Squares of differential operators for a position-dependent mass

(a) On the line, with p = −i d/dx, let H = 2px²p + p² + 2x⁴ − x². Enclose E₀, the infimum of ⟨H⟩.
(b) As in (a), with H = 3px²p + p² + 2x⁴ − x².
(c) As in (a), with H = 4px²p + p² + 2x⁴ − x².

Bounds are rounded outwards (lower ones down, upper ones up). Gaps and percentages come from the rounded numbers as printed.

(a) H is real, so take ψ real. Products are reduced by parts: ∫fψψ′ = −½∫f′ψ².

The squares
  2‖x²ψ − (1/2)ψ‖² = ⟨2x⁴ − 2x² + 1/2⟩
  2‖xψ′‖² = ⟨2px²p⟩
  ‖ψ′ + xψ‖² = ⟨p² + x² − 1⟩
add up to ⟨H − 1/2⟩, so E₀ ≥ 1/2 = 0.5.

Mixing xψ′ into the squares does better:
  2‖x²ψ + xψ′ + (1/4)ψ‖² = ⟨2px²p + 2x⁴ − 5x² − 3/8⟩
  ‖ψ′ + 2xψ‖² = ⟨p² + 4x² − 2⟩
These add up to ⟨H − 19/8⟩, so E₀ ≥ 19/8 = 2.375.

The state e^(−3x²/4) has ⟨px²p⟩ = 3/4, ⟨p²⟩ = 3/4, ⟨x⁴⟩ = 1/3 and ⟨x²⟩ = 1/3, so E₀ ≤ 3/2 + 3/4 + 2/3 − 1/3 = 31/12 < 2.584.

So 2.375 ≤ E₀ ≤ 2.584, a gap of 13% of the height above the least value of H's Weyl symbol (1.63). Numerically (uncertified) E₀ ≈ 2.5093. On the same scale the lower bounds 0.500 and 2.375 miss it by 123% and 8.2%, and the upper by 4.6%.

(b) The squares
  2‖x²ψ − (1/2)ψ‖² = ⟨2x⁴ − 2x² + 1/2⟩
  3‖xψ′‖² = ⟨3px²p⟩
  ‖ψ′ + xψ‖² = ⟨p² + x² − 1⟩
add up to ⟨H − 1/2⟩, so E₀ ≥ 1/2 = 0.5.

Mixing xψ′ into the squares does better:
  2‖x²ψ + (29/24)xψ′ + (3/8)ψ‖² = ⟨(841/288)px²p + 2x⁴ − (23/4)x² − 5/8⟩
  (23/288)‖xψ′ + (3/23)ψ‖² = ⟨(23/288)px²p − 5/552⟩
  ‖ψ′ + (13/6)xψ‖² = ⟨p² + (169/36)x² − 13/6⟩
  (1/18)‖xψ‖² = ⟨(1/18)x²⟩
These add up to ⟨H − 773/276⟩, so E₀ ≥ 773/276 > 2.80.

The state e^(−x²) has ⟨px²p⟩ = 3/4, ⟨p²⟩ = 1, ⟨x⁴⟩ = 3/16 and ⟨x²⟩ = 1/4, so E₀ ≤ 9/4 + 1 + 3/8 − 1/4 = 27/8 < 3.38.

So 2.80 ≤ E₀ ≤ 3.38, a gap of 33% of the height above the least value of H's Weyl symbol (1.78). Numerically (uncertified) E₀ ≈ 3.151. On the same scale the lower bounds 0.50 and 2.80 miss it by 149% and 20%, and the upper by 13%.

(c) The squares
  2‖x²ψ − (1/2)ψ‖² = ⟨2x⁴ − 2x² + 1/2⟩
  4‖xψ′‖² = ⟨4px²p⟩
  ‖ψ′ + xψ‖² = ⟨p² + x² − 1⟩
add up to ⟨H − 1/2⟩, so E₀ ≥ 1/2 = 0.5.

Mixing xψ′ into the squares does better:
  2‖x²ψ + (7/5)xψ′ + (2/5)ψ‖² = ⟨(98/25)px²p + 2x⁴ − (34/5)x² − 4/5⟩
  (2/25)‖xψ′ + ψ‖² = ⟨(2/25)px²p⟩
  ‖ψ′ + (12/5)xψ‖² = ⟨p² + (144/25)x² − 12/5⟩
  (1/25)‖xψ‖² = ⟨(1/25)x²⟩
These add up to ⟨H − 16/5⟩, so E₀ ≥ 16/5 = 3.2.

The state e^(−x²) has ⟨px²p⟩ = 3/4, ⟨p²⟩ = 1, ⟨x⁴⟩ = 3/16 and ⟨x²⟩ = 1/4, so E₀ ≤ 3 + 1 + 3/8 − 1/4 = 33/8 < 4.13.

So 3.20 ≤ E₀ ≤ 4.13, a gap of 49% of the height above the least value of H's Weyl symbol (1.89). Numerically (uncertified) E₀ ≈ 3.762. On the same scale the lower bounds 0.50 and 3.20 miss it by 173% and 30%, and the upper by 19%.